Nucleation of superconductivity in a film in a stepped magnetic field

The linearized Ginzburg–Landau operator H = −∂²/∂x² + (−i∂/∂y − A(x))² + V(x) acts in the continuum strip, with ∂ψ/∂x = 0 at x = 0 and ψ = 0 at x = 3. The field B = A′ is 1 for 0 < x < 2 and 2 for 2 < x < 3, and A(0) = 0. V is −0.5 for 0 < x < 2 and 0.5 for 2 < x < 3. Enclose E, the bottom of the spectrum.

Bounds are rounded outwards (lower ones down, upper ones up), and the least values of G and the parabolas' minima are rounded down. Gaps come from the printed numbers.

Here A = x and 2x − 2 in turn. For ψ = e^(iky)f(x), the potential for f is (A − k)² + V, with lowest level E(k).

From above, take f = 45 − 8x − 4x² on 0 < x < 2.5, and 0 elsewhere.
x | ∫f² | ∫f′² | ∫Af² | ∫A²f²
0 to 2 | 32686/15 | 1664/3 | 22894/15 | 168088/105
2 to 2.5 | 439/15 | 1016/3 | 3961/60 | 15754/105
The best k is ⟨A⟩ ≈ 0.72103, with energy 0.4045 + 0.7928 − 0.5199 − 0.4867 (the last from V), so E ≤ 0.191.

At k = 0.7, for any continuous F, expanding ∫(f′ + Ff)² ≥ 0 bounds E(k) by the least of G = F′ − F² + (A − 0.7)² + V.
x | F | G | least
0 to 0.25 | 0.32x | 0.31 − 1.4x + 0.8976x² | 0.016
0.25 to 0.5 | −0.05 + 0.52x | 0.5075 − 1.348x + 0.7296x² | 0.015
0.5 to 0.75 | −0.11 + 0.64x | 0.6179 − 1.2592x + 0.5904x² | 0.005
0.75 to 1 | −0.17 + 0.72x | 0.6811 − 1.1552x + 0.4816x² | 0.007
1 to 1.25 | −0.21 + 0.76x | 0.7059 − 1.0808x + 0.4224x² | 0.014
1.25 to 1.5 | −0.21 + 0.76x | 0.7059 − 1.0808x + 0.4224x² | 0.014
1.5 to 1.75 | −0.15 + 0.72x | 0.6875 − 1.184x + 0.4816x² | −0.005
1.75 to 2 | −0.01 + 0.64x | 0.6299 − 1.3872x + 0.5904x² | 0.010
2 to 2.25 | 2.39 − 0.56x | 1.5179 − 8.1232x + 3.6864x² | 0.017
2.25 to 2.5 | 6.62 − 2.44x | −38.4744 + 21.5056x − 1.9536x² | 0.023
2.5 to 2.75 | 14.32 − 5.52x | −202.7924 + 147.2928x − 26.4704x² | −0.001
2.75 to 3 | 15.42 − 5.92x | −235.9064 + 171.7728x − 31.0464x² | −0.006
The boundary term has the right sign, as F(0) = 0 ≥ 0, so E(0.7) ≥ −0.006, against an uncertified estimate of 0.125.

A ranges from 0 to 4, and beyond those k the potential only rises. In between, E(k) − k² is a minimum of functions linear in k, so it's concave and lies above its chords. Fine step potentials bound E(k) at each node:
k | E(k) ≥ | parabola below E back to the last node (rounded) | its minimum
0 | 0.507 | – | –
0.6 | 0.133 | k² − 1.2233k + 0.5070 | 0.133 at 0.6
0.7 | 0.124 | k² − 1.3900k + 0.6070 | 0.123 at 0.70
1 | 0.183 | k² − 1.5033k + 0.6863 | 0.121 at 0.75
1.6 | 0.611 | k² − 1.8867k + 1.0697 | 0.183 at 1
4 | 5.651 | k² − 3.5000k + 3.6510 | 0.588 at 1.75
The weakest stretch, 0.7 to 1, gives E ≥ 0.121.

Finite elements at k = 0.707 give E ≤ 0.124926. Adding nodes where the bound is weakest, with each E(k) bounded to five places:
nodes | weakest k | lower | gap/max abs(B) | seconds
2 | 1.36 | −1.4 | 0.76 | 0.05
4 | 0.66 | 0.069 | 0.028 | 0.09
7 | 0.71 | 0.12471 | 1.1e-4 | 0.2
8 | 0.69 | 0.124833 | 4.7e-5 | 0.2
With 8 nodes, the parabolas stay above the unrounded upper bound outside [0.6, 0.76], so any minimizing k lies there.

At k = 0.707, ⟨x⟩ ≈ 0.71, ⟨(A − k)²⟩ ≈ 0.252 and E″ ≈ 1.4, and the regions hold 0.9882 and 0.0118 of the state (uncertified). The commutator bound H ≥ B + V ≥ 0.5 is false here, as it omits a boundary term.